Certifying the spin gap of the cation of o-xylylene in the Pariser–Parr–Pople model

The neutral parent is C₈H₈, with the SMILES C=C1C=CC=CC1=C. Its eight carbons, numbered in that order, have one π orbital each, and the eight bonds are 1–2–…–8 and 2–7. The Hamiltonian is H = −t Σ hᵢⱼ + U Σ nᵢ↑nᵢ↓ + Σ Vᵢⱼ(nᵢ − 1)(nⱼ − 1), where hᵢⱼ = Σσ (c†ᵢσ cⱼσ + h.c.) hops along a bond. Here t = 2.4 eV and U = 8 eV. The geometry is idealized as flat, with bonds of 1.4 Å, regular rings and radial bonds from the rings. The last sum has each pair of atoms once. At r Å apart, Vᵢⱼ is the screened form U/(2√(1 + 0.6117r²)) rounded to 0.01 eV, which at the shortest distances gives 2.70 eV at 1.40 Å, 1.87 eV at 2.42 Å and 1.66 eV at 2.80 Å.

For seven π electrons in this finite lattice model, E(S) is the lowest energy with total spin S. Which spin lies lowest, and by how much?

Bounds are rounded outwards (lower ones down, upper ones up). Gaps and percentages come from the rounded numbers.

The Hückel levels are ±5.264, ±3.108, ±2.864 and ±0.708 eV, so seven free electrons leave an open shell, with one in the orbital at −0.708 eV. Atom by atom, the frontier orbital is (0.54, 0.16, −0.34, −0.26, 0.26, 0.34, −0.16, −0.54) at −0.708 eV.

S | multiplets | free electrons | E(S) ≤ (numerical eigenvector)
1/2 | 2,352 | −23.18 | −16.815
3/2 | 1,344 | −19.61 | −14.587
5/2 | 216 | −13.64 | −10.437
7/2 | 8 | −5.26 | −5.264

The trial states suggest Δ = E(3/2) − E(1/2) ≈ 2.228 eV, but a positive lower bound on Δ needs a lower bound on E(3/2) above −16.815 eV. We minimize ⟨H⟩ over moments for which ⟨A†B⟩ is a positive semidefinite matrix, and verify the dual solution in interval arithmetic. The sector enters as ⟨A†Z⟩ = 0 for Z = Σnᵢ − 7 and the total Sᶻ − S and S⁺, which annihilate a multiplet's top state. Moments are averaged over the symmetry (1↔8, 2↔7, 3↔6, 4↔5). Rung 0 draws A and B from 1, cᵢσ, nᵢ, nᵢ↑nᵢ↓, cᵢ↑cᵢ↓ and the spins Sᵢ, and each later rung adds a family, all together with adjoints, spin-rotated images and i ↔ j.

rung | added | moments | seconds | E(1/2) ≥ | E(3/2) ≥ | Δ ≥ | Δ ≤
0 | – | 208 and 208 | 0.3 | −23.615 | −20.075 | −3.260 | 9.028
1 | nᵢ↓cᵢ↑ on the 8 atoms | 296 and 296 | 0.4 | −18.742 | −16.650 | 0.165 | 4.155
2 | c†c and cc on all 28 pairs (the D, Q and G conditions) | 1796 and 1796 | 44 | −17.124 | −14.802 | 2.013 | 2.537
3 | Sᶻᵢcⱼ↑ + S⁻ᵢcⱼ↓ on the 8 bonds | 2000 and 2000 | 49 | −17.104 | −14.800 | 2.015 | 2.517
4 | nᵢcⱼ↑ on the 8 bonds | 2378 and 2378 | 52 | −17.089 | −14.784 | 2.031 | 2.502
5 | c†ⱼ↓cᵢ↑cᵢ↓ on the 8 bonds | 2890 and 2890 | 72 | −17.048 | −14.756 | 2.059 | 2.461
6 | Sᶻᵢcₖ↑ + S⁻ᵢcₖ↓ on the 10 pairs i, k two bonds apart | 3780 and 3780 | 108 | −17.000 | −14.734 | 2.081 | 2.413

Rung 1 is the first to prove Δ > 0, and the last bracket is 15% as wide as the expected gap. For the other spins, rung 0 without the condition on S⁺ gives E(S) ≥ −14.122 eV for all S ≥ 5/2. So the ground state is a doublet, and these bounds put every other spin at least 2.081 eV higher. Here the sectors are small enough for verified Cholesky factorizations of H − E. With the numerical eigenvectors they give −16.8154 ≤ E(1/2) ≤ −16.8153 eV and −14.5874 ≤ E(3/2) ≤ −14.5873 eV, so 2.2279 ≤ Δ ≤ 2.2281 eV. The differences of each rung's two lower bounds, 2.092, 2.322, 2.304, 2.305, 2.292 and 2.266 eV from rung 1 on, are only estimates. At rung 3, a rotation-invariant mixture with only ⟨S²⟩ ≥ 15/4 has 826 moments and gives E(3/2) ≥ −15.558 eV, a loss of 0.758 eV. Keeping Sᶻ = 3/2 but dropping the condition on S⁺ gives −14.804 eV, a loss of 0.004 eV.

Some uncertified moments at rung 6, beside the symmetry-averaged trial states', are:

moment | S = 1/2, optimum | S = 1/2, trial | S = 3/2, optimum | S = 3/2, trial
⟨Sᶻ₁⟩ | 0.183 | 0.188 | 0.385 | 0.391
⟨Sᶻ₂⟩ | −0.027 | −0.029 | 0.051 | 0.041
⟨Sᶻ₃⟩ | 0.076 | 0.075 | 0.233 | 0.264
⟨Sᶻ₄⟩ | 0.018 | 0.015 | 0.081 | 0.054
⟨h₁₂⟩ | 1.274 | 1.294 | 0.823 | 0.830
⟨h₂₃⟩ | 0.992 | 0.988 | 0.867 | 0.822
⟨h₂₇⟩ | 0.772 | 0.763 | 1.098 | 1.183
⟨h₃₄⟩ | 1.263 | 1.296 | 0.909 | 0.882
⟨h₄₅⟩ | 1.117 | 1.117 | 1.287 | 1.412
electrons per orbital at −3.108 | 1.882 | 1.899 | 1.772 | 1.899
electrons per orbital at −2.864 | 1.881 | 1.909 | 1.132 | 1.013
electrons per orbital at −0.708 | 0.985 | 0.977 | 0.994 | 0.991
electrons per orbital at 0.708 | 0.138 | 0.112 | 0.972 | 0.993
electrons per orbital at 2.864 | 0.069 | 0.063 | 0.071 | 0.042

For the plain Hubbard model on the same graph, in units of t, the first rungs give these lower bounds on Δ.

model | E(1/2) ≤ | E(3/2) ≤ | difference | rung 1 | rung 2 | rung 3 | rung 4
Hubbard, U = 1t | −8.292 | −7.100 | 1.192 | 1.019 | 1.180 | 1.180 | 1.181
Hubbard, U = 2t | −7.184 | −6.232 | 0.952 | 0.499 | 0.894 | 0.896 | 0.901
Hubbard, U = 4t | −5.646 | −5.021 | 0.625 | −0.247 | 0.384 | 0.417 | 0.436